Consistent marginals for the spin-(½, 1) XY chain with single-ion anisotropy

Each cell n ∈ ℤ has spins aₙ and bₙ of lengths ½ and 1 (ħ = 1), and

H = Σₙ [aˣₙbˣₙ + bˣₙaˣₙ₊₁ + 0.25 (aʸₙbʸₙ + bʸₙaʸₙ₊₁) − 0.5 (bᶻₙ)²].

Bound the ground-state energy per cell, e, by requiring a cluster's density matrix to look translation invariant.

Gaps and percentages come from the printed, rounded numbers, unless stated otherwise.

On the consecutive sites b₁, a₂, b₂, a₃, b₃ (written b₁…b₃), sharing each term equally among its copies gives

K = (1/2) (aˣ₂bˣ₂ + aˣ₃bˣ₃ + bˣ₁aˣ₂ + bˣ₂aˣ₃) + (1/8) (aʸ₂bʸ₂ + aʸ₃bʸ₃ + bʸ₁aʸ₂ + bʸ₂aʸ₃) − (1/6) [(bᶻ₁)² + (bᶻ₂)² + (bᶻ₃)²],

whose translates add up to H. The sectors of K begin at −1.29258 for even parity of the number of steps down from all spins up and −1.291 for odd. So e ≥ −1.29258 (bounds are verified and rounded outwards). Averaged over translations, the true state has the same reduced density matrix (marginal) on b₁a₂b₂ and b₂a₃b₃, and minimizing ⟨K⟩ under that condition raises the bound to −1.28816. To see what matters, each row below requires one more operator to have the same mean on all its copies in the cluster. Each was picked for its gain and simplicity, from up to 13 tried at that step.

operator | copies' means in the previous optimal density matrix | e ≥ | part of the full gain so far | lost if only this row is dropped (from unrounded values)
(bᶻₙ)² | 0.660, 0.581, 0.660 | −1.28922 | 76% | 43%
aˣₙbˣₙ | −0.480, −0.482 | −1.28903 | 80% | 18%
bˣₙaˣₙ₊₁ | −0.483, −0.479 | −1.28824 | 98% | 18%

The multipliers of these conditions add terms that cancel between translates. Rounded, they give the certificate

K′ = 0.92 aˣ₂bˣ₂ + 0.08 aˣ₃bˣ₃ + 0.08 bˣ₁aˣ₂ + 0.92 bˣ₂aˣ₃ + 0.125 aʸ₂bʸ₂ + 0.125 aʸ₃bʸ₃ + 0.125 bʸ₁aʸ₂ + 0.125 bʸ₂aʸ₃ − 0.02 (bᶻ₁)² − 0.46 (bᶻ₂)² − 0.02 (bᶻ₃)².

The sectors of K′ begin at −1.288273 for even parity and −1.287986 for odd. So e ≥ −1.28828. The last row's −1.28824 uses the multipliers before rounding, and the full −1.28816 uses all the conditions, in separate certificates.

On a₁…b₃, equal shares give −1.295077, and equal marginals on a₁…b₂ and a₂…b₃ give −1.287765.

operator | copies' means in the previous optimal density matrix | e ≥ | part of the full gain so far | lost if only this row is dropped (from unrounded values)
(bᶻₙ)² | 0.60, 0.60, 0.72 | −1.289532 | 76% | 8%
(bˣₙ)² | 0.990, 0.995, 0.998 | −1.288900 | 84% | 3%
aˣₙbˣₙ | −0.483, −0.481, −0.480 | −1.288114 | 95% | 11%
aʸₙbʸₙ | −0.033, −0.023, −0.034 | −1.287824 | 99% | 4%

Rounded, the multipliers of these conditions give

K″ = 0.68 aˣ₂bˣ₂ + 0.32 aˣ₃bˣ₃ + 0.5 bˣ₁aˣ₂ + 0.5 bˣ₂aˣ₃ + 0.04 aʸ₁bʸ₁ + 0.15 aʸ₂bʸ₂ + 0.06 aʸ₃bʸ₃ + 0.125 bʸ₁aʸ₂ + 0.125 bʸ₂aʸ₃ − 0.12 (bᶻ₁)² − 0.3 (bᶻ₂)² − 0.08 (bᶻ₃)² − 0.02 (bˣ₁)² − 0.1 (bˣ₂)² + 0.12 (bˣ₃)².

The sectors of K″ begin at −1.288193 for even parity and −1.288193 for odd. So e ≥ −1.288193. The last row's −1.287824 uses the multipliers before rounding, and the full −1.287765 uses all the conditions, in separate certificates.

Matrix-product states of bond dimension χ give e ≤ −1.28760 (χ = 2) and −1.287722 (χ = 4 to 32). The best product state found has −1.280776, so the correlation energy is about 0.006946. The table's three lower bounds impose no condition, equal means for the terms of H, and equal marginals. The gap from the third to −1.287722 is given relative to the correlation energy.

best cluster tried of each length | states | no condition | terms of H | marginals | gap | time
b₁a₂b₂ | 18 | −1.2904 | −1.2904 | −1.2904 | 39% | 0.02 s
a₁…b₂ | 36 | −1.305 | −1.2903 | −1.2902 | 36% | 0.04 s
b₁…b₃ | 108 | −1.29258 | −1.28819 | −1.28816 | 6.3% | 0.08 s
a₁…b₃ | 216 | −1.295077 | −1.28788 | −1.287765 | 0.62% | 0.4 s
a₁…a₄ | 432 | −1.2907 | −1.287811 | −1.287755 | 0.48% | 4 s

Hence −1.287755 ≤ e ≤ −1.287722. The lower bound comes from the marginals on a₁…a₄, by a separate certificate that is not printed.

uncertified mean | optimum on 5 spins | on 7 | trial state
aˣₙbˣₙ | −0.481 | −0.482 | −0.482
bˣₙaˣₙ₊₁ | −0.481 | −0.482 | −0.482
aʸₙbʸₙ | −0.030 | −0.028 | −0.028
bʸₙaʸₙ₊₁ | −0.030 | −0.028 | −0.028
(bᶻₙ)² | 0.621 | 0.620 | 0.620

The optimum has entropy under 0.01 bits on b₁…b₃ but 1.04 on b₁a₂b₂, a drop that no translation-invariant state can have. On a₁…a₄ the drop is 1.0 bits.

With coefficient g on O = (bᶻₙ)², equal marginals within a₁…b₃ and freshly optimized trial states with χ ≤ 16 give:

g | e ≥ | e ≤ | product state | gap | ⟨O⟩ at the optimum | in the trial state
−0.25 | −1.140197 | −1.140180 | −1.132782 | 0.23% | 0.560 | 0.560
−0.5 | −1.287765 | −1.287722 | −1.280776 | 0.62% | 0.620 | 0.620
−0.75 | −1.449605 | −1.449542 | −1.443000 | 0.96% | 0.674 | 0.674
−1 | −1.624289 | −1.624218 | −1.618034 | 1.1% | 0.722 | 0.722
−1.5 | −2.005641 | −2.005564 | −2.000000 | 1.4% | 0.799 | 0.799